Pair binding on a six-site cluster with 11 bonds in the repulsive Hubbard model, over a range of U

The six sites have one orbital each, and the 11 bonds are 1–2–3–4–5, 1–3, 1–4, 1–5, 2–4, 2–5, 2–6 and 3–5. The Hamiltonian is H = −t Σ hᵢⱼ + U Σ nᵢ↑nᵢ↓, where hᵢⱼ = Σσ (c†ᵢσ cⱼσ + h.c.) hops along a bond. Here t = 1, so energies are in units of t.

E(N) is the lowest energy of this finite model with N electrons, and Δ = E(6) + E(4) − 2E(5) is negative when a pair binds. What is its sign throughout 3 ≤ U ≤ 12?

Lower bounds are rounded down, intervals where Δ's sign is proved are rounded inwards, and those that contain a change of sign outwards. Percentages come from the printed intervals.

The one-electron levels are −4.051, −0.483, 1 (three times) and 1.534, so five free electrons leave an open shell, with one in the three orbitals at 1. Values on a grid prove nothing in between, but each E is a minimum of functions linear in U, and so is concave. It therefore lies above the chord through any two lower bounds, between their points, and below the straight line ⟨H(U)⟩ of any one trial state, whose slope is that state's number of doubly occupied sites. The lower bounds below come from verified Cholesky factorizations (the numbers of multiplets are 225 for N = 4, 300 for N = 5 and 400 for N = 6; 0.9 s in all), and the lines from the lowest state at each point, rounded upwards.

U | E(4) ≥ | line above E(4) | E(5) ≥ | line above E(5) | E(6) ≥ | line above E(6)
3 | −7.1115 | −8.4407 + 0.4431U | −5.6213 | −7.2906 + 0.5565U | −4.1947 | −6.1581 + 0.6546U
4 | −6.7192 | −8.1054 + 0.3466U | −5.1287 | −6.8669 + 0.4346U | −3.6124 | −5.6778 + 0.5164U
5 | −6.4098 | −7.789 + 0.2759U | −4.7419 | −6.4595 + 0.3436U | −3.1508 | −5.2097 + 0.4119U
6 | −6.1613 | −7.5038 + 0.2238U | −4.4339 | −6.0885 + 0.2758U | −2.7804 | −4.7754 + 0.3326U
7 | −5.9579 | −7.2511 + 0.1848U | −4.1847 | −5.7594 + 0.225U | −2.4796 | −4.3828 + 0.272U
8 | −5.7887 | −7.028 + 0.155U | −3.9799 | −5.4708 + 0.1864U | −2.2320 | −4.0329 + 0.2252U
9 | −5.6459 | −6.8307 + 0.1317U | −3.8416 | −4.9788 + 0.1264U | −2.0259 | −3.7232 + 0.1887U
10 | −5.5238 | −6.6557 + 0.1133U | −3.7237 | −4.8219 + 0.1099U | −1.8523 | −3.4497 + 0.1598U
12 | −5.3262 | −6.3601 + 0.0862U | −3.5307 | −4.5474 + 0.0848U | −1.5774 | −2.9942 + 0.1181U

The lines above E(5) from U = 10 and 12 meet at U ≈ 10.936, at a height of −3.6200. The rival chord, under the mean of E(4) and E(6), is at −3.5775 there and clears both ends too, so Δ > 0 on that whole interval. Between U = 4 and 3, the chord under E(5) minus the line −6.8916 + 0.4315U above the mean of E(4) and E(6) goes from 0.0369 to −0.0242, which gives Δ < 0 from 4 down to 3.397. Between U = 9 and 8, the chord under the mean of E(4) and E(6) minus the line −4.9788 + 0.1264U above E(5) goes from 0.0053 to −0.04275, which gives Δ > 0 from 9 down to 8.89. The points were chosen one at a time, each near the middle of a long stretch that was still open. Using every interval's chords and the lines from its two ends, they decide this much:

point added | proved | share of the range left open
3 and 12 | Δ < 0 on (3, 3.09); Δ > 0 on (11.52, 12) | 94%
8 | Δ < 0 on (3, 3.14) and (7.79, 8.38); Δ > 0 on (10.58, 12) | 76%
6 | Δ < 0 on (3, 3.2), (5.69, 6.71) and (7.2, 8.38); Δ > 0 on (10.58, 12) | 58%
4 | Δ < 0 on (3, 4.43), (5.48, 6.71) and (7.2, 8.38); Δ > 0 on (10.58, 12) | 42%
10 | Δ < 0 on (3, 4.43), (5.48, 6.71) and (7.2, 8.47); Δ > 0 on (9.32, 12) | 27%
5 | Δ < 0 on (3, 6.71) and (7.2, 8.47); Δ > 0 on (9.32, 12) | 15%
9 | Δ < 0 on (3, 6.71) and (7.2, 8.7); Δ > 0 on (8.89, 12) | 7.6%
7 | Δ < 0 on (3, 8.7); Δ > 0 on (8.89, 12) | 2.1%

Δ changes sign somewhere in 8.70 ≤ U ≤ 8.89. Repulsion alone thus binds a pair here: at U = 5, two copies of the cluster gain at least 0.0759 (in units of t) by holding 4 and 6 electrons instead of 5 each.